Is there a gap in a four-state chain with the moves 02 ↔ 20, 12 ↔ 21 and 13 ↔ 31?

Each site of an infinite chain has the states |0⟩, |1⟩, |2⟩, |3⟩, and H = Σhᵢ, where hᵢ acts on 2 consecutive sites as P₁ + P₂ + P₃ + (1/2)P₄, with orthogonal projectors on
P₁: 2|02⟩ − |20⟩
P₂: 3|12⟩ − 2|21⟩
P₃: 3|13⟩ − 2|31⟩
P₄: the span of |10⟩, |32⟩
Bound Δ, the infimum of the positive spectrum over all finite defects and domain walls between zero-energy states.

All bounds are rounded outwards (lower ones down, upper ones up). The percentage width comes from the printed bounds, as does the percentage after “at least”, which is rounded down.

The moves conserve the counts N(1), N(2) and N(3). Up to period 3, the repeating patterns on which no term acts are 0, 1, 2, 3, 03, 003 and 033.

Upper bounds. H maps a finite defect in such patterns only to other shapes and positions of it, and any positive level among these is at least Δ (z is the Bloch phase per step, tried at ±1). A search of hundreds of defects for low levels gave these examples:
- …000 13 000… and …000 31 000… form a closed class, which stays in place. On it 26H = [[18,−12], [−12,21]]. Here the lowest level is (39 − 3√65)/52 ≤ 0.2849.
- …000 2 000… only hops, in steps of 1. On it 5H = 5 − 2z − 2z⁻¹. At z = 1 this is 1/5.
- …111 2 111… only hops, in steps of 1. On it 13H = 13 − 6z − 6z⁻¹. At z = 1 this is 1/13.

On 3 sites, h₁+h₂ splits the strings on which it acts into connected classes:
002 020 200 (and 1 more with this spectrum): [[4,−2,0], [−2,5,−2], [0,−2,1]]/5, eigenvalues 0, 3/5, 7/5
010 (and 9 more with this spectrum): 1/2
012 021 201: [[45,−30,0], [−30,72,−26], [0,−26,13]]/65, characteristic polynomial x(65x² − 130x + 49), eigenvalues 0, (65 − 4√65)/65, (65 + 4√65)/65
013 031 (and 1 more with this spectrum): [[9,−6], [−6,4]]/13, eigenvalues 0, 1
102 120 210: [[169,−52,0], [−52,116,−60], [0,−60,105]]/130, characteristic polynomial 260x³ − 780x² + 665x − 138, eigenvalues 0.306, 1.06, 1.63
112 121 211 (and 4 more with this spectrum): [[9,−6,0], [−6,13,−6], [0,−6,4]]/13, eigenvalues 0, 7/13, 19/13
130 310: [[18,−12], [−12,21]]/26, characteristic polynomial 26x² − 39x + 9, eigenvalues (39 − 3√65)/52, (39 + 3√65)/52
132 312 321: [[31,−12,0], [−12,26,−12], [0,−12,21]]/26, characteristic polynomial (x − 1)(676x² − 1352x + 363), eigenvalues (26 − √313)/26, 1, (26 + √313)/26
302 320: [[8,−4], [−4,7]]/10, characteristic polynomial 10x² − 15x + 4, eigenvalues (15 − √65)/20, (15 + √65)/20

A short certificate, checked exactly, is M = 0.4{h₁,h₂} + 0.6{h₂,h₃} + {h₁,h₃} + ΣᵢΣ_P aᵢ(P) g(P) Pᵢ ≥ 0, where h = Σg(P) P:
projector | g | a₁, a₂, a₃ | g − Σa
P₁ | 1 | 0.2, 0.5, 0.25 | 0.05
P₂ | 1 | 0.17, 0.52, 0.26 | 0.05
P₃ | 1 | 0.17, 0.53, 0.25 | 0.05
P₄ | 1/2 | 0.12, 0.15, 0.18 | 0.05
The anticommutators have total weight 1 at each distance up to 2, as in H², and farther terms commute and have products ≥ 0. So the translates of M add up to at most H² − 0.05H, and Δ ≥ 0.05.

Lower bounds. Let εₘ be the least nonzero level of m consecutive terms with open ends. Terms more than 1 apart commute, so their products are ≥ 0, and ‖h‖ ≤ 1. Squaring the block and adding its translates, as Knabe did, then gives Δ ≥ (mεₘ − 1)/(m − 1), which no length below makes positive. Gosset and Mozgunov's weights j(m + 1 − j) on the terms give (35/32)(ε₅ − 1/7) at m = 5. More flexibly, a semidefinite program makes Σᵢⱼhᵢhⱼ/(m − |i − j|) − γΣhᵢ/m + Y⊗1 − 1⊗Y ≥ 0 on the block, where Y acts on the excited states of m − 1 terms, within each class of strings that they connect. Over all translates Y cancels and only distant products are missing, so H² ≥ γH and Δ ≥ γ.
m | largest matrix | εₘ ≥ | in the class of | Gosset–Mozgunov | unknowns in Y | γ | seconds
2 | 3 | 0.2848 | 130 | none | 5 | 0.0769230 | 0.09
3 | 6 | 0.2067 | 1230 | none | – | not run | 0.04
4 | 10 | 0.1676 | 12230 | none | – | not run | 0.2
5 | 20 | 0.1445 | 122230 | 0.00179 | – | not run | 0.5

What mattered at m = 2. Each version of that inequality is limited by a worst block state (uncertified), whose products at distance 0, 1, … add up to about the best γ, in units of its energy. With Y = 0 it has 35, 65% of its energy on successive terms, whereas Y forces equal shares.
version | % of its energy in the leading parts of h | products by distance | γ
Y = 0 | P₄: 65, P₃: 35 | 0.674, −0.747 | none
full | P₃: 52, P₂: 48 | 1.0000, −0.9231 | 0.0769230

So 0.0769230 ≤ Δ ≤ 1/13, a width of under 0.001% of the upper bound. The level ε₅ exceeds Δ by at least 87%.